Kambe's coupling scheme for a Heisenberg magnet on a graph of six sites and 15 bonds

Site i has spin sᵢ and spin vector Sᵢ (ħ = 1). Find the lowest eigenvalue E₀, and the fields h at which the magnetization jumps when −hΣᵢ Sᵢᶻ is added, for
  (a) H = 4S₁·S₂ + 4S₁·S₃ + 2S₁·S₄ + 2S₁·S₅ + 2S₁·S₆ + 4S₂·S₃ + 2S₂·S₄ + 2S₂·S₅ + 2S₂·S₆ + 2S₃·S₄ + 2S₃·S₅ + 2S₃·S₆ + S₄·S₅ + S₄·S₆ + 5S₅·S₆, with all spins 1/2
  (b) H = 4S₁·S₂ + 5S₁·S₃ + 2S₁·S₄ + 2S₁·S₅ + 2S₁·S₆ + 5S₂·S₃ + 2S₂·S₄ + 2S₂·S₅ + 2S₂·S₆ + 2S₃·S₄ + 2S₃·S₅ + 2S₃·S₆ + S₄·S₅ + S₄·S₆ − S₅·S₆, with all spins 1
  (c) H = S₁·S₂ + S₁·S₃ + S₁·S₄ + S₁·S₅ + S₁·S₆ + S₂·S₃ + S₂·S₄ + S₂·S₅ + S₂·S₆ + S₃·S₄ + S₃·S₅ + S₃·S₆ + 3S₄·S₅ + 3S₄·S₆ + 2S₅·S₆, with all spins 1/2
  (d) H = S₁·S₂ + 6S₁·S₃ + 2S₁·S₄ + 2S₁·S₅ + 2S₁·S₆ + 6S₂·S₃ + 2S₂·S₄ + 2S₂·S₅ + 2S₂·S₆ + 2S₃·S₄ + 2S₃·S₅ + 2S₃·S₆ − S₄·S₅ − S₄·S₆ + 3S₅·S₆, with all spins 1

(a) Let A = S₁ + S₂, B = A + S₃, C = S₅ + S₆, D = S₄ + C, S = B + D. Then
  H = 4S₁·S₂ + 4A·S₃ + 5S₅·S₆ + S₄·C + 2B·D = B² + 2C² − (1/2)D² + S² − 69/8.
These squares commute, a group of spin p has the square p(p + 1), and only the triangle rule ties their spins. For each spin of each group, keep the least sum of the terms within it, with the spins of its two parts that reach it:
  For A, spin 0 gives 0; 1 gives 0
  For B, spin 1/2 from (0, 1/2) gives 3/4; 3/2 from (1, 1/2) gives 15/4
  For C, spin 0 gives 0; 1 gives 4
  For D, spin 1/2 from (1/2, 0) gives −3/8; 3/2 from (1/2, 1) gives 4 − 15/8 = 17/8
  For S, spin 0 from (1/2, 1/2) gives 3/4 − 3/8 = 3/8; 1 from (1/2, 1/2) gives 3/4 − 3/8 + 2 = 19/8; 2 from (1/2, 3/2) gives 3/4 + 17/8 + 6 = 71/8; 3 from (3/2, 3/2) gives 15/4 + 17/8 + 12 = 143/8

So E₀ = 3/8 − 69/8 = −33/4, at total spin 0. Minimizing each square separately would give −39/4, 18% too low. The slopes of the lower convex hull of the last line are the fields: the magnetization jumps to 1 at h = 2, to 2 at h = 13/2 and to 3 at h = 9.

(b) With the same groups,
  H = 4S₁·S₂ + 5A·S₃ − S₅·S₆ + S₄·C + 2B·D = −(1/2)A² + (3/2)B² − C² − (1/2)D² + S² − 12.
The least partial sums are
  For A, spin 0 gives 0; 1 gives −1; 2 gives −3
  For B, spin 0 from (1, 1) gives −1; 1 from (2, 1) gives −3 + 3 = 0; 2 from (2, 1) gives −3 + 9 = 6; 3 from (2, 1) gives −3 + 18 = 15
  For C, spin 0 gives 0; 1 gives −2; 2 gives −6
  For D, spin 0 from (1, 1) gives −2; 1 from (1, 2) gives −6 − 1 = −7; 2 from (1, 2) gives −6 − 3 = −9; 3 from (1, 2) gives −6 − 6 = −12
  For S, spin 0 from (1, 1) gives −7; 1 from (1, 2) gives −9 + 2 = −7; 2 from (1, 3) gives −12 + 6 = −6; 3 from (0, 3) gives −1 − 12 + 12 = −1; 4 from (1, 3) gives −12 + 20 = 8; 5 from (2, 3) gives 6 − 12 + 30 = 24; 6 from (3, 3) gives 15 − 12 + 42 = 45

So E₀ = −7 − 12 = −19, at total spin 0 or 1. Minimizing each square separately would give −27, 42% too low. The magnetization jumps to 2 at h = 1, to 3 at h = 5, to 4 at h = 9, to 5 at h = 16 and to 6 at h = 21.

(c) With the same groups,
  H = S₁·S₂ + A·S₃ + 2S₅·S₆ + 3S₄·C + B·D = −(1/2)C² + D² + (1/2)S² − 15/4.
The least partial sums are
  For A, spin 0 gives 0; 1 gives 0
  For B, spin 1/2 from (0, 1/2) gives 0; 3/2 from (1, 1/2) gives 0
  For C, spin 0 gives 0; 1 gives −1
  For D, spin 1/2 from (1/2, 1) gives −1 + 3/4 = −1/4; 3/2 from (1/2, 1) gives −1 + 15/4 = 11/4
  For S, spin 0 from (1/2, 1/2) gives −1/4; 1 from (1/2, 1/2) gives −1/4 + 1 = 3/4; 2 from (3/2, 1/2) gives −1/4 + 3 = 11/4; 3 from (3/2, 3/2) gives 11/4 + 6 = 35/4

So E₀ = −1/4 − 15/4 = −4, at total spin 0. Every square is at its own optimum. The magnetization jumps to 1 at h = 1, to 2 at h = 2 and to 3 at h = 6.

(d) With the same groups,
  H = S₁·S₂ + 6A·S₃ + 3S₅·S₆ − S₄·C + 2B·D = −(5/2)A² + 2B² + 2C² − (3/2)D² + S² − 13.
The least partial sums are
  For A, spin 0 gives 0; 1 gives −5; 2 gives −15
  For B, spin 0 from (1, 1) gives −5; 1 from (2, 1) gives −15 + 4 = −11; 2 from (2, 1) gives −15 + 12 = −3; 3 from (2, 1) gives −15 + 24 = 9
  For C, spin 0 gives 0; 1 gives 4; 2 gives 12
  For D, spin 0 from (1, 1) gives 4; 1 from (1, 0) gives −3; 2 from (1, 1) gives 4 − 9 = −5; 3 from (1, 2) gives 12 − 18 = −6
  For S, spin 0 from (1, 1) gives −11 − 3 = −14; 1 from (1, 2) gives −11 − 5 + 2 = −14; 2 from (1, 3) gives −11 − 6 + 6 = −11; 3 from (1, 3) gives −11 − 6 + 12 = −5; 4 from (1, 3) gives −11 − 6 + 20 = 3; 5 from (2, 3) gives −3 − 6 + 30 = 21; 6 from (3, 3) gives 9 − 6 + 42 = 45

So E₀ = −14 − 13 = −27, at total spin 0 or 1. Minimizing each square separately would give −46, 70% too low. The magnetization jumps to 2 at h = 3, to 3 at h = 6, to 4 at h = 8, to 5 at h = 18 and to 6 at h = 24.